Bounds from concavity in the Kondo lattice model on the chain at n = 1/4

Spin-½ electrons move on an infinite one-dimensional lattice. Each site i also has a localized spin ½, labelled i′. The bonds are j–(j+1). Each site has two bonds.

  H = −Σ_bonds t T_ij + Σ_sites J_K S_i·S_i′,

with T_ij = Σ_σ (c†_iσ c_jσ + h.c.), n_i = n_i↑ + n_i↓ and S_i the spin at i. Here t = 1 and J_K = −2. There are n = 1/4 electrons per site, and e is the ground-state energy per site. What do energy bounds at other values of J_K prove about w = ⟨∂H/∂J_K⟩ per site, in any ground state at J_K = −2?

Bounds on e and w are rounded outwards (lower ones down, upper ones up), and a tiny safety margin can shift even round values. Gaps come from the printed numbers.

Here w = ⟨S_i·S_i′⟩, averaged over equivalent terms. The ground state at J_K = −2 is a trial state at any other J_K, so e(J_K) ≤ e(−2) + (J_K + 2)w. A lower bound at a larger J_K therefore limits w from below, and one at a smaller J_K from above.

Lower bounds come from Anderson's argument. In a symmetry-averaged state equivalent terms have equal means, so one cell of H − μ Σ n_i has the same mean as any cluster operator h with the same total coefficient for each type of term. That mean is at least the lowest level of h over all particle numbers. The coefficients are optimized on the sites 0 1 2, and then on 0 1 2 3 4, there with T_ij and S_i·S_j allowed on further pairs, in 2 s a point. Upper bounds are from matrix-product states of bond dimension up to 56. The gap between the two is given relative to the energy that the upper bound gains over uncorrelated sites, filled at random so as to minimize just the on-site terms.

At J_K = −2, with sites numbered from 1 as listed, the coefficients on three sites, at μ = −2.5, round to
  h = −(T_12 + T_23)/2 − 1.41(S_1·S_1′ + S_3·S_3′)/2 − 0.59 S_2·S_2′ + 1.35(n_1 + n_3)/2 + 1.15 n_2.
With 0, 1, 2, … electrons the lowest levels are about 0.000, 0.000, 0.20, 0.78, 1.62, 3.18, 5.00. The proved minimum gives e ≥ −0.0001 − 2.5 × 0.25 = −0.6251.

At J_K = −4, the coefficients on three sites, at μ = −3, round to
  h = −(T_12 + T_23)/2 − 2.75(S_1·S_1′ + S_3·S_3′)/2 − 1.25 S_2·S_2′ + 1.69(n_1 + n_3)/2 + 1.31 n_2.
The levels are about 0.000, 0.000, 0.31, 0.99, 2.14, 3.85, 6.00. The proved minimum gives e ≥ −0.0001 − 3 × 0.25 = −0.7501.

The table's other lower bounds, including all those on 5 sites, come from separate certificates that are not shown. Unless stated otherwise, what follows uses the better lower bound in each row.
J_K | lower bound, 3 sites | lower bound, 5 sites | upper bound | uncorrelated sites | gap
−8 | −1.0001 | −0.9719 | – | – | –
−6 | −0.8751 | −0.8469 | – | – | –
−4 | −0.7501 | −0.7219 | −0.7001 | −0.2500 | 4.8%
−3 | −0.6876 | −0.6595 | – | – | –
−2 | −0.6251 | −0.6004 | −0.5757 | −0.1250 | 5.5%
−1.5 | −0.5938 | −0.5723 | – | – | –
−1 | −0.5626 | −0.5457 | −0.5209 | −0.0625 | 5.4%
−0.5 | −0.5313 | −0.5212 | – | – | –
0 | −0.5001 | −0.5001 | – | – | –

The chords from J_K = −2 are:
  to −8: w ≤ (−0.5757 + 0.9719)/6 ≤ 0.067
  to −6: w ≤ (−0.5757 + 0.8469)/4 ≤ 0.068
  to −4: w ≤ (−0.5757 + 0.7219)/2 ≤ 0.074
  to −3: w ≤ (−0.5757 + 0.6595) ≤ 0.084
  to −1.5: w ≥ (−0.5723 + 0.5757)/0.5 ≥ 0.006
  to −1: w ≥ (−0.5457 + 0.5757) ≥ 0.030
  to −0.5: w ≥ (−0.5212 + 0.5757)/1.5 ≥ 0.036
  to 0: w ≥ (−0.5001 + 0.5757)/2 ≥ 0.037
So 0.037 ≤ w ≤ 0.067, from J_K = 0 and −8. The trial state has 0.059 (uncertified). With three sites the range is 0.037 to 0.071. The short chord to −1.5 is not the best, and over so small a step the gap 0.0247 amounts to 0.049 in w.

At J_K = −4 the best chords go to −1 and −8: w ≥ (−0.5457 + 0.7001)/3 ≥ 0.051 and w ≤ (−0.7001 + 0.9719)/4 ≤ 0.068, against 0.063 in the trial state.
At J_K = −1 the best chords go to 0 and −8: w ≥ (−0.5001 + 0.5209) ≥ 0.020 and w ≤ (−0.5209 + 0.9719)/7 ≤ 0.065, against 0.049 in the trial state.
These two ranges overlap, so they do not prove that w changes at all. Concavity also fills in the table: e(−1.75) is at least the average of −0.6004 and −0.5723, so at least −0.5864, and at most −0.5757 + 0.25 × (0.067) ≤ −0.5589.